Is Seidl's plan optimal for three electrons with a softened Coulomb repulsion?

On a continuous line, the unit cells from x = 0 to 9 have constant densities ρ = A 0.05, B 0.15, C 0.35, D 0.6, E 0.7, F 0.6, G 0.35, H 0.15, J 0.05. Pairs at distance d repel with w = 1/√(d² + 16). V is the least mean repulsion of any plan, a joint distribution of the 3 positions with density ρ.

Bounds on V are rounded outwards (lower ones down, upper ones up), and percentages come from the printed numbers. Numbers after “at least” are rounded down, and those after “within” up, as is the constant κ.

With ∫xρ = 13.5 and ∫x²ρ = 69.30, the mean d² of a pair is at most (69.30 − 182.25/3) = 8.55, which would need a fixed centre of mass. As w is falling and convex in d², V ≥ 0.605.

The running totals of ρ are 0.05, 0.2, 0.55, 1.15, 1.85, 2.45, 2.8, 2.95, 3. Seidl's plan puts particles where they reach t, t + 1 and t + 2, for t uniform in (0, 1), moving linearly through
t | positions | repulsion, at the unrounded positions
0 | 0, 3.75, 5.25 | 0.568
0.05 | 1, 3.83, 5.33 | 0.608
0.15 | 1.67, 4, 5.5 | 0.631
0.2 | 2, 4.07, 5.58 | 0.642
0.45 | 2.71, 4.43, 6 | 0.656
0.55 | 3, 4.57, 6.29 | 0.656
0.8 | 3.42, 4.93, 7 | 0.642
0.85 | 3.5, 5, 7.33 | 0.631
0.95 | 3.67, 5.17, 8 | 0.608
1 | 3.75, 5.25, 9 | 0.568
Integrating over t gives V ≤ 0.6362094. The plan would be optimal if w were convex in d, but w is concave below d ≈ 2.83. The tangent at d = 5.09 stays under w down to 0, and using it on that stretch makes w convex and gives V ≥ 0.6106026. The two differ because neighbours come within 1.50.

A plan on cell centres becomes a continuous one, with the same distances, when all particles slide together across their cells. This one gives V ≤ 0.6340:
probability | cells | d | repulsion, rounded
0.05 | AEF | 4, 5, 1 | 0.1768 + 0.1562 + 0.2425 = 0.5755
0.15 | BEF | 3, 4, 1 | 0.2000 + 0.1768 + 0.2425 = 0.6193
0.1 | CEF | 2, 3, 1 | 0.2236 + 0.2000 + 0.2425 = 0.6661
0.1 | CEG | 2, 4, 2 | 0.2236 + 0.1768 + 0.2236 = 0.6240
0.15 | CFF | 3, 3, 0 | 0.2000 + 0.2000 + 0.2500 = 0.6500
0.15 | DDG | 0, 3, 3 | 0.2500 + 0.2000 + 0.2000 = 0.6500
0.1 | DEG | 1, 3, 2 | 0.2425 + 0.2000 + 0.2236 = 0.6661
0.15 | DEH | 1, 4, 3 | 0.2425 + 0.1768 + 0.2000 = 0.6193
0.05 | DEJ | 1, 5, 4 | 0.2425 + 0.1562 + 0.1768 = 0.5755

For a lower bound, take any plan and round each coordinate up or down at random, independently and without bias, to a mesh of spacing h. That adds a variance of h²/6 on average, so if w″ ≤ κ the repulsion rises by at most κh²/6 for each pair, or κh²/2 in all. Here w″ peaks at d² = 24, and κ = 0.00317 suffices. Whatever the plan, each cell's weight goes equally to its ends, giving node occupations m. So for any potential u on the nodes, the rounded plan costs at least the mesh bound, Σmu + min(repulsion − Σu), minimized over all their configurations. For h = 1, with an optimal u rounded:
x = 0, 1, 2, 3, 4, 5, 6, 7, 8, 9: m = 0.025, 0.1, 0.25, 0.475, 0.65, 0.65, 0.475, 0.25, 0.1, 0.025; u = 0, 0.0412, 0.0877, 0.1345, 0.1652, 0.1652, 0.1345, 0.0877, 0.0412, 0
Rounded down, Σmu is 0.39462 and the minimum is 0.2319, with particles at 2, 5 and 5.

Finer meshes, with upper bounds from sliding plans across cells of side h (the best of which stands for V in gap/V), give
h | nodes | mesh bound | κh²/2, rounded up | V ≥ | V ≤ | gap/V | time
1 | 10 | 0.6265 | 0.0016 | 0.6249 | 0.6340 | 1.4% | <0.01 s
1/2 | 19 | 0.62874 | 0.00040 | 0.62834 | 0.63045 | 0.34% | <0.01 s
1/4 | 37 | 0.62948 | 0.00010 | 0.62938 | 0.62992 | 0.086% | 0.02 s
1/8 | 73 | 0.629654 | 0.000025 | 0.629629 | 0.629762 | 0.021% | 0.05 s
1/16 | 145 | 0.629691 | 0.000007 | 0.629684 | 0.629719 | 0.0056% | 0.2 s
1/32 | 289 | 0.6297023 | 0.0000016 | 0.6297007 | 0.6297093 | 0.0014% | 2 s

In the finest mesh plan, particles can coincide, and the centre of mass has variance 0.18, against 0.48 in Seidl's. A particle's mean distance to its nearest neighbour, by its cell, is (uncertified)
cell | A | B | C | D | E | F | G | H | J
Seidl's plan | 3.29 | 2.46 | 1.82 | 1.52 | 1.55 | 1.52 | 1.82 | 2.46 | 3.29
mesh plan | 4.43 | 3.62 | 2.19 | 0.61 | 1.04 | 0.61 | 2.19 | 3.62 | 4.43

The best of these bounds are 0.6297007 ≤ V ≤ 0.6297093, so Seidl's plan is too high by at least 1.0%. Changing the range in w = 1/√(d² + s), and taking the better of the mesh h = 1/16 and the bounds from Seidl's plan:
s | V ≥ | V ≤ | Seidl's plan | which is
1 | 1.2378 | 1.2379 | 1.2379 | optimal, as the tangent at d = 1.28 leaves w unchanged at all its distances
6.25 | 0.86450 | 0.86459 | 0.86826 | too high by at least 0.42%
42.25 | 0.42572 | 0.42574 | 0.42891 | too high by at least 0.74%
144 | 0.24329 | 0.24330 | 0.24417 | too high by at least 0.35%